Intermediate Hamiltonians for a potential that changes its power

In the continuum in three dimensions, H = −∇² + V(r) (ħ = 1, mass ½), with V(r) = 0.5r√(1 + r²). Bound the lowest level E with ℓ = 0 and with ℓ = 1, by splitting off a solvable harmonic Hamiltonian H₀ and projecting the rest on N functions. Errors, in brackets, are relative to the kinetic energy.

Bounds are rounded outwards (lower ones down, upper ones up). Errors come from the printed numbers.

Write H = H₀ + W with W > 0. By Cauchy–Schwarz, W ≥ Σ|i⟩(B⁻¹)ᵢⱼ⟨j| for any N functions, where Bᵢⱼ = ⟨i|1/W|j⟩. Bazley takes H₀'s lowest eigenstates, so the levels are bounded below by those of an N×N matrix, but capped at the first level of H₀ that is left out. Ritz's upper bound uses ⟨i|W|j⟩ in place of B⁻¹. Integrals and eigenvalues are enclosed in interval arithmetic, and errors are measured from the middle of a validated node count's interval. The tables give that matrix's lowest eigenvalue, the cap, and the resulting bounds.

For ℓ = 0, 2.33336461 < E < 2.33336462, with a kinetic energy near 1.07, and the next level is between 5.170852 and 5.170853, with a kinetic energy near 2.48. The base potential 0.49r² leaves W = 0.5r√(1 + r²) − 0.49r². H₀'s levels begin 2.1, 4.9 and 7.7, and its first two reduced radial functions are r e^(−7r²/20) and (1 − 7r²/15)r e^(−7r²/20). In the first, ⟨1/W⟩ ≈ 4.47451, whose inverse 0.223488 replaces ⟨W⟩ ≈ 0.233905. For N = 2, with normalized functions, B ≈ [[4.474511, 0.7600488], [0.7600488, 4.035874]] and B⁻¹ ≈ [[0.2308735, −0.04347884], [−0.04347884, 0.2559659]].
N | matrix's lowest | cap | lower | Ritz | lower, next level
1 | 2.32349 | 4.9 | 2.3234 (0.93%) | 2.33391 (0.051%) | 4.90 (11%)
2 | 2.33020 | 7.7 | 2.3302 (0.30%) | 2.333418 (0.0050%) | 5.156 (0.60%)
3 | 2.33141 | 10.5 | 2.3314 (0.18%) | 2.333386 (0.0020%) | 5.1670 (0.16%)
4 | 2.33204 | 13.3 | 2.3320 (0.13%) | 2.333375 (0.00097%) | 5.1683 (0.10%)
6 | 2.332649 | 18.9 | 2.33264 (0.068%) | 2.3333682 (0.00034%) | 5.1695 (0.055%)

Lowering the base to 0.49r² − 4.2 makes W more nearly constant, but lowers the caps. In its lowest state, ⟨1/W⟩ ≈ 0.2255555, whose inverse 4.433499 replaces ⟨W⟩ ≈ 4.433905. For N = 2, with normalized functions, B ≈ [[0.2255554675, 0.001887969618], [0.001887969618, 0.2236976195]] and B⁻¹ ≈ [[4.43381249, −0.0374206185], [−0.0374206185, 4.47063608]].
N | matrix's lowest | cap | lower | Ritz | lower, next level
1 | 2.333499 | 0.7 | 0.70 (153%) | 2.33391 (0.051%) | 0.70 (180%)
2 | 2.33331896 | 3.5 | 2.333318 (0.0044%) | 2.333418 (0.0050%) | 3.50 (67%)
3 | 2.3333275 | 6.3 | 2.333327 (0.0035%) | 2.333386 (0.0020%) | 5.170796 (0.0023%)
4 | 2.3333370 | 9.1 | 2.333337 (0.0026%) | 2.333375 (0.00097%) | 5.170805 (0.0019%)
6 | 2.33334897 | 14.7 | 2.333348 (0.0016%) | 2.3333682 (0.00034%) | 5.170824 (0.0011%)
The cap sets the lower bound on E at N = 1.
The lowered base gives the better lower bound on E at N = 2, 3, 4 and 6.

For ℓ = 1, 3.76387203 < E < 3.76387205, with a kinetic energy near 1.78, and the next level is between 6.594813 and 6.594814, with a kinetic energy near 3.19. With the base 0.49r², H₀'s levels begin 3.5, 6.3 and 9.1, and its first two reduced radial functions are r²e^(−7r²/20) and (1 − 7r²/25)r²e^(−7r²/20). In the first, ⟨1/W⟩ ≈ 3.85393, whose inverse 0.259475 replaces ⟨W⟩ ≈ 0.264277. For N = 2, with normalized functions, B ≈ [[3.85393, 0.473662], [0.473662, 3.55843]] and B⁻¹ ≈ [[0.263791, −0.0351132], [−0.0351132, 0.285697]].
N | matrix's lowest | cap | lower | Ritz | lower, next level
1 | 3.75948 | 6.3 | 3.7594 (0.25%) | 3.76428 (0.023%) | 6.30 (9.2%)
2 | 3.763354 | 9.1 | 3.76335 (0.029%) | 3.763886 (0.00078%) | 6.5861 (0.27%)
3 | 3.763592 | 11.9 | 3.76359 (0.016%) | 3.7638768 (0.00027%) | 6.59392 (0.028%)
4 | 3.7636998 | 14.7 | 3.76369 (0.010%) | 3.7638742 (0.00012%) | 6.59430 (0.016%)
6 | 3.7637941 | 20.3 | 3.763794 (0.0044%) | 3.76387266 (0.000035%) | 6.59458 (0.0073%)

Lowering the base to 0.49r² − 4.2 makes W more nearly constant, but lowers the caps. In its lowest state, ⟨1/W⟩ ≈ 0.22401395, whose inverse 4.464008 replaces ⟨W⟩ ≈ 4.46428. For N = 2, with normalized functions, B ≈ [[0.2240139467, 0.001662477906], [0.001662477906, 0.2224952193]] and B⁻¹ ≈ [[4.46425533, −0.0333567879], [−0.0333567879, 4.49472783]].
N | matrix's lowest | cap | lower | Ritz | lower, next level
1 | 3.764008 | 2.1 | 2.10 (93%) | 3.76428 (0.023%) | 2.10 (141%)
2 | 3.76386228 | 4.9 | 3.7638622 (0.00055%) | 3.763886 (0.00078%) | 4.90 (53%)
3 | 3.76386462 | 7.7 | 3.7638646 (0.00042%) | 3.7638768 (0.00027%) | 6.594796 (0.00055%)
4 | 3.76386694 | 10.5 | 3.7638669 (0.00029%) | 3.7638742 (0.00012%) | 6.594799 (0.00045%)
6 | 3.76386954 | 16.1 | 3.7638695 (0.00014%) | 3.76387266 (0.000035%) | 6.5948062 (0.00023%)
The cap sets the lower bound on E at N = 1.
The lowered base gives the better lower bound on E at N = 2, 3, 4 and 6.